Stretching zero-point energy of methyl propionate

Consider the 8 bonds to hydrogen of methyl propionate (SMILES CCC(=O)OC), with the dihedrals O(terminal)–C–C–C near 0° and O–C–O–C near 0°, leaving out all other motion: 1 and 2 are C–H (1.104 Å, a = 1.95 Å⁻¹); 3 and 4 are C–H (1.100 Å, a = 1.93 Å⁻¹); 5 is C–H (1.101 Å, a = 1.93 Å⁻¹); 6 and 7 are C–H (1.101 Å, a = 1.94 Å⁻¹); 8 is C–H (1.097 Å, a = 1.92 Å⁻¹). With Δrᵢ a bond's extension and aᵢ its Morse parameter, let xᵢ = aᵢΔrᵢ ∈ ℝ, pᵢ = −i∂/∂xᵢ and yᵢ = 1 − exp(−xᵢ). Wilson's kinetic matrix and B3LYP/def2-SVP force constants, rounded and without couplings under 0.4%, give symmetric matrices g and f. In cm⁻¹, H = p·gp + y·fy, with

p·gp = 68.9(p₁² + p₂²) + 67.5(p₃² + p₄² + p₅²) + 68.2(p₆² + p₇²) + 66.8p₈² − 2.8p₁p₂ − 3.1p₃p₄ − 3.3(p₃p₅ + p₄p₅ + p₆p₇) − 3.6(p₆p₈ + p₇p₈),
y·fy = 34300(y₁² + y₂²) + 36000(y₃² + y₄²) + 35900y₅² + 35500(y₆² + y₇²) + 37200y₈² + 510y₁y₂ + 360y₃y₄ + 320(y₃y₅ + y₄y₅) + 440y₆y₇ + 300(y₆y₈ + y₇y₈).

Bound its lowest eigenvalue E. All claims are about this model, not about experiment.

Bounds, including any figure marked "at least", are rounded outwards (lower ones down, upper ones up); within lower bounds, ε (even if exact) and d·η/2 are rounded up, and the bonds' energies down. The percentages below come from the printed numbers.

Uncoupled, each bond would be a Morse oscillator with energy √(gᵢᵢfᵢᵢ) − gᵢᵢ/4, in all 2·1520.068 + 2·1541.971 + 1539.804 + 2·1538.938 + 1559.676 = 12301.434. Since |2gᵢⱼpᵢpⱼ| ≤ ε(gᵢᵢpᵢ² + gⱼⱼpⱼ²) for ε = |gᵢⱼ|/√(gᵢᵢgⱼⱼ), and likewise for f, paying for the cross terms leaves the shares (0.979, 0.979, 0.952, 0.952, 0.95, 0.948, 0.948, 0.946) of the gᵢᵢ and (0.992, 0.992, 0.989, 0.989, 0.99, 0.988, 0.988, 0.99) of the fᵢᵢ. So E ≥ 2·1498.1 + 2·1496.51 + 1493.62 + 2·1489.71 + 1509.73 = 11971.99, and with one quantum in bond 6 the next level is at least 14854.43.

Completing a square with any vector field F(x) gives p·gp ≥ div F − F·g⁻¹F. Take F = N(y − η) for a matrix N with diagonal d, so that div F = Σdᵢ(1 − yᵢ), and put η = f⁻¹d/2. What remains is a quadratic form, and

E ≥ tr N − d·η/2 whenever f − Nᵀg⁻¹N ⪰ 0.

For N = diag(1527.2, 1527.2, 1528.6, 1528.6, 1524.8, 1523.5, 1523.5, 1540.3) that matrix has the pivots 435, 3.63, 1340, 1040, 6.18, 1420, 1140, 9.47, and E ≥ 12223.7 − 130.12. The choice N = √(gf) makes the matrix vanish. Its trace is half the sum of the harmonic frequencies 3054.5, 3054.6, 3056.3, 3094.1, 3139.6, 3145.4, 3146.8, 3178.6, which before their rounding is at least 12434.934. It has d = (1537.15, 1537.15, 1558.53, 1558.53, 1556.35, 1555.62, 1555.62, 1576.00) and η = (0.0222, 0.0222, 0.0214, 0.0214, 0.0215, 0.0217, 0.0217, 0.0210), whose unrounded values give d·η/2 ≤ 134.620.

From above, take the product of exp(−bᵢ(1 − mᵢ)xᵢ + bᵢyᵢ), with b = (22.31, 22.31, 23.09, 23.09, 23.06, 22.82, 22.82, 23.6) and means ⟨y⟩ = m = (0.0222, 0.0222, 0.0214, 0.0214, 0.0215, 0.0217, 0.0217, 0.021). Its energy is 6084.04 (kinetic) + 6084.20 (variances) + 134.41 (m·fm). Ritz's method multiplies it by polynomials in y. Each distance below is to the best opposite bound, 12300.332240 or 12300.332243, relative to the anharmonic correction 134.620.

method | bound | distance | time
N diagonal | ≥ 12093.58 | 154% | 30 ms
N on bonds that meet (22 entries) | ≥ 12300.314 | 0.014% | 30 ms
N full (64 entries) | ≥ 12300.314 | 0.014% | 10 ms
degree 0 (1 function) | ≤ 12302.7 | 1.8% | 40 ms
degree 2 (45 functions) | ≤ 12300.368 | 0.027% | 50 ms
degree 4 (495 functions) | ≤ 12300.332310 | 5.2×10⁻⁵% | 80 ms
degree 6 (3003 functions) | ≤ 12300.332243 | 2.2×10⁻⁶% | 200 ms

Temple's inequality, with the variance 0.003916 at degree 6 and the next level's bound 14854.43, gives E ≥ 12300.332240. That beats the full N. So 12300.332240 ≤ E ≤ 12300.332243 for methyl propionate, and the uncoupled value is too high by at least 1.1.

Forcing some entries of N to zero, and maximizing its trace again, shows what the 5 kinds of pair with the largest |NᵢⱼNⱼᵢ| are worth; the loss is the fall in the lower bound. Couplings are relative to the geometric mean of the diagonal, and the correlation of the y's is the Ritz state's.

pairs | bonds | in g | in f | correlation | loss
(6,8) (7,8) | C–H, C–H | −0.027 | 0.004 | −0.015 | 49
(3,5) (4,5) | C–H, C–H | −0.024 | 0.004 | −0.014 | 44
(6,7) | C–H, C–H | −0.024 | 0.006 | −0.015 | 28
(3,4) | C–H, C–H | −0.023 | 0.005 | −0.014 | 28
(1,2) | C–H, C–H | −0.020 | 0.007 | −0.014 | 19

For other masses, recalculate the full N, and the Ritz value at degree 6 with b and m adapted to the new g. A deuteron on bond 1 makes g₁₁ = 37.12 and 11899.163 ≤ E ≤ 11899.182. A deuteron on bond 3 makes g₃₃ = 36.37 and 11893.145 ≤ E ≤ 11893.164. A deuteron on bond 5 makes g₅₅ = 36.37 and 11893.711 ≤ E ≤ 11893.730. A deuteron on bond 6 makes g₆₆ = 36.75 and 11893.977 ≤ E ≤ 11893.997. A deuteron on bond 8 makes g₈₈ = 35.99 and 11888.298 ≤ E ≤ 11888.317. In this model deuterium therefore prefers bond 8 (C–H), by at least 4.8 cm⁻¹.

Gaps and ratios use the printed bounds unless stated. Intermediate decimals and uncertified values are each rounded from full precision. The final lower bound is from Temple's inequality.